Ising chain, with J₁, J₃, J₄, K, L and h

An infinite chain has spins σ = ±1. The energy is the sum over i of w = J₁σᵢ₋₁σᵢ + J₃σᵢ₋₃σᵢ + J₄σᵢ₋₄σᵢ + Kσᵢ₋₃σᵢ₋₁σᵢ + Lσᵢ₋₄σᵢ₋₃σᵢ₋₁σᵢ − hσᵢ. Bound the least energy per site, E₀, over all sequences, for (J₁, J₃, J₄, K, L, h) = (4, 4, 3, −4, 2, 4) and (−6, 5, 5, −7, −3, 2).

A sequence is a walk v → v′ on 16 states, the last four symbols, and w(x) is the cost of appending x. For any function u, u(v′) − u(v) telescopes, so E₀ ≥ min [w + u(v′) − u(v)] over all steps. Any cycle's mean cost is an upper bound, and the best u reaches the minimum mean cycle.

For (4, 4, 3, −4, 2, 4), no step is cheaper than appending + to −−+−, so E₀ ≥ −4 − 4 − 3 − 4 − 2 − 4 = −21. Howard's policy iteration chooses one step p from each state, at first the cheapest. It keeps the best cycle, reroutes the states that miss it, and solves u(v) = w − (cycle mean) + u(v′) along p. The next round takes the steps of least w + u(v′). The table gives each round's p, after rerouting, and its u.

v | w(+) | w(−) | p₁ | u₁ | p₂ | u₂ | p₃ | u₃
++++ | 5 | −5 | − | −18/5 | − | 0 | − | 32/7
+++− | 1 | −1 | − | −16/5 | − | −2/9 | − | 30/7
++−+ | 5 | −5 | − | 0 | − | 10/9 | − | 38/7
++−− | 1 | −1 | − | −34/5 | − | −40/9 | − | 0
+−++ | 1 | −1 | − | 36/5 | + | 58/9 | − | 74/7
+−+− | −11 | 11 | + | 2/5 | + | 8/9 | + | 36/7
+−−+ | 1 | −1 | − | −6 | − | −44/9 | − | −4/7
+−−− | −11 | 11 | + | −52/5 | + | −26/3 | + | −30/7
−+++ | −5 | 5 | + | −4 | + | 2/9 | + | 34/7
−++− | −1 | 1 | + | 18/5 | − | 16/9 | − | 44/7
−+−+ | −5 | 5 | + | 34/5 | + | 20/3 | + | 76/7
−+−− | −1 | 1 | + | −12/5 | − | −22/9 | − | 2
−−++ | −1 | 1 | + | −2/5 | + | 40/9 | + | 64/7
−−+− | −21 | 21 | + | −48/5 | + | −82/9 | + | −34/7
−−−+ | −1 | 1 | − | −4 | − | −26/9 | − | 10/7
−−−− | −21 | 21 | + | −102/5 | + | −56/3 | + | −100/7

Gaps are relative to the full range of the energy per site, from the minimum to the maximum mean cycle, 184/7.
Round 1: repeating (−++−+) gives E₀ ≤ −23/5. The worst step, +−++ → −+++, gives E₀ ≥ 1 − 4 − 36/5 = −51/5, a gap of 21%.
Round 2: repeating (−−−+−++++) gives E₀ ≤ −47/9. The worst step, +−++ → −++−, gives E₀ ≥ −1 + 16/9 − 58/9 = −17/3, a gap of 1.7%.
Round 3: repeating (−+−++−−) gives E₀ ≤ −37/7. Take u = u₃. Then no excess Δ = w + u(v′) − u(v) + 37/7 is negative:

v | u | Δ(+) | Δ(−)
++++ | 32/7 | 72/7 | 0
+++− | 30/7 | 52/7 | 0
++−+ | 38/7 | 108/7 | 0
++−− | 0 | 40/7 | 0
+−++ | 74/7 | 4/7 | 0
+−+− | 36/7 | 0 | 92/7
+−−+ | −4/7 | 16 | 0
+−−− | −30/7 | 0 | 44/7
−+++ | 34/7 | 0 | 68/7
−++− | 44/7 | 24/7 | 0
−+−+ | 76/7 | 0 | 32/7
−+−− | 2 | 12/7 | 0
−−++ | 64/7 | 0 | 24/7
−−+− | −34/7 | 0 | 232/7
−−−+ | 10/7 | 12 | 0
−−−− | −100/7 | 0 | 184/7

Δ vanishes along −−+− → −+−+ → +−++ → −++− → ++−− → +−−− → −−−+ → −−+−, which repeats (++−−−+−), so E₀ = (7K + h − J₁ − J₃ − J₄ − L)/7 = −37/7. No other cycle ties. A cheapest fault, …(++−−−+−) ++++−−−+− (++−−−+−)…, pays 4/7 on +−++ → −+++. Now vary K alone. As E₀ is concave, certificates at the crossings and limits (not shown) prove the whole table.

a ground state | E₀ | range
(++−−−+−) | (7K − 9)/7 | K ≤ −27/7
(++++−−−+−) | (5K − 27)/9 | −27/7 ≤ K ≤ −27/11
(++++−+−) | (−33 − K)/7 | −27/11 ≤ K ≤ 2
(++++−+−−) | (−14 − 3K)/4 | 2 ≤ K ≤ 30/7
(+++−+−−) | (−17 − 7K)/7 | K ≥ 30/7

For (−6, 5, 5, −7, −3, 2), no step is cheaper than appending − to +++−, so E₀ ≥ −6 − 5 − 5 − 7 − 3 + 2 = −24.

v | w(+) | w(−) | p₁ | u₁ | p₂ | u₂ | p₃ | u₃
++++ | −8 | 8 | + | 0 | − | 59/3 | − | 0
+++− | 24 | −24 | − | −46 | − | 0 | − | −142/7
++−+ | −8 | 8 | + | −24 | + | 88/3 | + | 72/7
++−− | 24 | −24 | − | −30 | − | 37/3 | − | −60/7
+−++ | 2 | −2 | − | −24 | − | 77/3 | − | 6
+−+− | −6 | 6 | + | −26 | + | 31 | + | 88/7
+−−+ | 2 | −2 | − | −24 | − | 110/3 | + | 90/7
+−−− | −6 | 6 | + | −14 | + | 74/3 | + | 22/7
−+++ | −12 | 12 | + | −4 | − | 71/3 | + | 2/7
−++− | 8 | −8 | − | −30 | − | 16 | − | −30/7
−+−+ | −12 | 12 | + | −28 | + | 76/3 | + | 44/7
−+−− | 8 | −8 | − | −14 | − | 85/3 | − | 52/7
−−++ | −14 | 14 | + | −10 | + | 64/3 | + | −10/7
−−+− | −10 | 10 | + | −30 | + | 27 | + | 60/7
−−−+ | −14 | 14 | + | −16 | + | 19 | + | −22/7
−−−− | −10 | 10 | + | −18 | + | 62/3 | + | −6/7

Gaps are relative to the full range, 156/7.
Round 1: repeating (+) gives E₀ ≤ −8. The worst step, ++++ → +++−, gives E₀ ≥ 8 − 46 = −38, a gap of 135%.
Round 2: repeating (−−+++−) gives E₀ ≤ −35/3. The worst step, −+++ → ++++, gives E₀ ≥ −12 + 59/3 − 71/3 = −16, a gap of 19%.
Round 3: repeating (−−−++++) gives E₀ ≤ −86/7. Take u = u₃. Then no excess Δ = w + u(v′) − u(v) + 86/7 is negative:

v | u | Δ(+) | Δ(−)
++++ | 0 | 30/7 | 0
+++− | −142/7 | 468/7 | 0
++−+ | 72/7 | 0 | 158/7
++−− | −60/7 | 404/7 | 0
+−++ | 6 | 60/7 | 0
+−+− | 88/7 | 0 | 92/7
+−−+ | 90/7 | 0 | 6
+−−− | 22/7 | 0 | 100/7
−+++ | 2/7 | 0 | 26/7
−++− | −30/7 | 244/7 | 0
−+−+ | 44/7 | 0 | 214/7
−+−− | 52/7 | 180/7 | 0
−−++ | −10/7 | 0 | 164/7
−−+− | 60/7 | 0 | 148/7
−−−+ | −22/7 | 0 | 38
−−−− | −6/7 | 0 | 156/7

Δ vanishes along +−−− → −−−+ → −−++ → −+++ → ++++ → +++− → ++−− → +−−−, which repeats (++++−−−), so E₀ = (3J₁ − 5J₃ − 5J₄ + K + 3L − h)/7 = −86/7. No other cycle ties. A cheapest fault, …(++++−−−) +++−−− (++++−−−)…, pays 26/7 on −+++ → +++−. Now vary K alone.

a ground state | E₀ | range
(+) | K − 1 | K ≤ −12
(++++−−−) | (K − 79)/7 | −12 ≤ K ≤ −8/3
(+++−−−) | −35/3 | −8/3 ≤ K ≤ 20/3
(+++−−−−) | (−75 − K)/7 | 20/3 ≤ K ≤ 12
(+++−+−−) | (−3 − 7K)/7 | K ≥ 12